Whole electrons as constraints: selenium dioxide (SeO₂) as the Se–O1 bond stretches, (6e, 5o)

The model geometry is C2v, with these bond lengths in Å: each Se–O 1.60. Angle: O1–Se–O2 115°. From there Se–O1 is set to r = 1.6, 2.3, 2.7 and 3.2 Å, the pieces moving rigidly. At each point H is the Coulomb Hamiltonian of 6 electrons in the 5 active orbitals of a ¹A′ CASSCF/def2-SVP solution, with 22 inner orbitals (18 a′, 4 a″) kept full. This finite model is defined by its integrals in double precision, and its lower bounds say nothing about the continuum.

The active orbitals are rotated to diagonalize their Löwdin population on one side of the bond, A (O1), assigned to A if that exceeds ½, and made natural within each side. At 3.2 Å, A has orbitals 1 and 2 of these (Cs labels):
1 (a′): O1 2p
2 (a″): O1 2pπ
3 (a″): π(Se–O2); O2 2p 65%, Se 4p 34%
4 (a″): π*(Se–O2); Se 4p 66%, O2 2p 33%
5 (a′): in-plane π*(Se–O2); Se 4p 70%, O2 2p 29%

E(r) is H's lowest singlet eigenvalue, in millihartree (mEh) from −2549.100 hartree, and the stretching energy is E(3.2 Å) − E(1.6 Å). Do the density-matrix lower bounds share out fractions of an electron, and what does it buy to forbid that?

Energy bounds are rounded outwards (lower ones down, upper ones up). The gaps and percentages that follow come from the printed numbers.

⟨H⟩ is linear in the one- and two-electron density matrices (the moments), so its minimum under conditions that every state obeys is a lower bound, here certified in interval arithmetic. The minimizing moments are called the optimum. With annihilators a, occupations n = a†a and their total N, ⟨B†B⟩ ≥ 0 for any linear combination B of monomials aa (D), a†a† (Q) or a†a (G). For aaa (T1) or a†aa (T2), the three-electron terms cancel in ⟨B†B + BB†⟩ ≥ 0. The moments are spin-invariant, and obey the sum rules ⟨X(N − 6)⟩ = ⟨XS_z⟩ = 0 for X = 1 or a†a.

A count K, meaning a sum of occupations with integer coefficients, has integer eigenvalues, so ⟨(K − j)(K − j − 1)⟩ ≥ 0 for every whole j. This cut is linear in the moments. It says that if ⟨K⟩ has the fractional part f, then K's variance is at least f(1 − f), where G only asks for 0.

Full CI gives a numerically exact trial state Ψ, and a stretching energy of 111.339 mEh. Each lower bound below is followed by its gap to the trial energy, as a share of that. N_A counts the active electrons on A, and is listed by its mean and variance (rounded and uncertified). A ! marks a variance that no state could have.
r | E ≤ | N_A in Ψ | E ≥ by DQG | its N_A | E ≥ by DQG+T1+T2 | its N_A
1.6 Å | −0.009 | 2.613, 0.513 | −3.34 (3.0%) | 2.609, 0.495 | −0.393 (0.34%) | 2.613, 0.509
2.3 Å | 87.11 | 2.179, 0.220 | 77.39 (8.7%) | 2.226, 0.186 | 84.72 (2.1%) | 2.204, 0.205
2.7 Å | 106.917 | 2.048, 0.071 | 101.42 (4.9%) | 2.094, 0.068 ! | 105.544 (1.2%) | 2.081, 0.068 !
3.2 Å | 111.330 | 2.008, 0.013 | 109.612 (1.5%) | 2.035, 0.016 ! | 111.134 (0.18%) | 2.018, 0.014 !
So at 3.2 Å, DQG and DQG+T1+T2 share the charge between the sides as no state or mixture of states could.

At 3.2 Å, Ψ has the leading weights |11211⟩ 0.986, |21210⟩ 0.010, |01212⟩ 0.0027, |12201⟩ 0.00050 (digits are occupations), and the mean occupations 1.01, 1.00, 2.00, 1.00, 0.99. The DQG optimum has 1.02, 1.01, 2.00, 0.99, 0.98. A search over coefficients 0 and ±1 now adds, at first one at a time, cuts that are violated by over 0.001 (n with no arrow counts both spins). Each line describes the optimum under the cuts above it, only the first few are shown, and a sum marked ≈ was taken before rounding. From DQG, each line's cut is the best of up to six tried, except an opening one for N_A.

From DQG, where E ≥ 109.612:
K = N_A = n₁ + n₂ has the mean 2.035 and the variance 0.016, below 0.035×0.965 = 0.034 (in Ψ, 2.008 and 0.013). Imposing ⟨(K − 2)(K − 3)⟩ ≥ 0 gives E ≥ 109.872, with 15% of the gap closed.

From DQG+T1+T2, where E ≥ 111.134:
K = N_A = n₁ + n₂ has the mean 2.0181 and the variance 0.0138, below 0.0181×0.9819 = 0.0178 (in Ψ, 2.0079 and 0.0135). Imposing ⟨(K − 2)(K − 3)⟩ ≥ 0 gives E ≥ 111.150, with 8.2% of the gap closed.

At 2.3 Å, the orbitals are 1 [O1 2p, a′], 2 [O1 2pπ, a″], 3 [π(Se–O2), a″], 4 [π*(Se–O2), a″] and 5 [in-plane π*(Se–O2), a′], with the first 2 on A. Ψ has the leading weights |11211⟩ 0.717, |21210⟩ 0.158, |12201⟩ 0.042, |01212⟩ 0.029, and the mean occupations 1.11, 1.07, 1.99, 0.94, 0.89. The DQG optimum has 1.13, 1.10, 1.97, 0.91, 0.88.

From DQG, where E ≥ 77.39:
K = n₁ + n₅ has the mean 2.013 and the variance 0.002, below 0.013×0.987 = 0.013 (in Ψ, 2.001 and 0.006). Imposing ⟨(K − 2)(K − 3)⟩ ≥ 0 gives E ≥ 77.55, with 1.6% of the gap closed.

The lower bounds after up to 9 such cuts each, with the share of each gap that the cut for N_A alone closes, and that all of them close (– if the search found none violated by over 0.001 at the start, or there was no gap):
r | DQG and cuts | N_A alone | all cuts | DQG+T1+T2 and cuts | N_A alone | all cuts
1.6 Å | −3.25 (2.9%) | – | 2.7% | −0.393 (0.34%) | – | –
2.3 Å | 77.55 (8.6%) | – | 1.6% | 84.72 (2.1%) | – | –
2.7 Å | 101.65 (4.7%) | 3.5% (E ≥ 101.61) | 4.2% | 105.571 (1.2%) | 2.0% (E ≥ 105.571) | 2.0%
3.2 Å | 109.872 (1.3%) | 15% (E ≥ 109.872) | 15% | 111.150 (0.16%) | 8.2% (E ≥ 111.150) | 8.2%

At 3.2 Å, DQG with cuts (0.2 s, the whole search included) is still looser than DQG+T1+T2 without (0.5 s). In this orbital space the stretching energy is at least 109.612 − (−0.009) = 109.621 mEh by DQG, and at least 111.150 − (−0.009) = 111.159 by DQG+T1+T2 and cuts.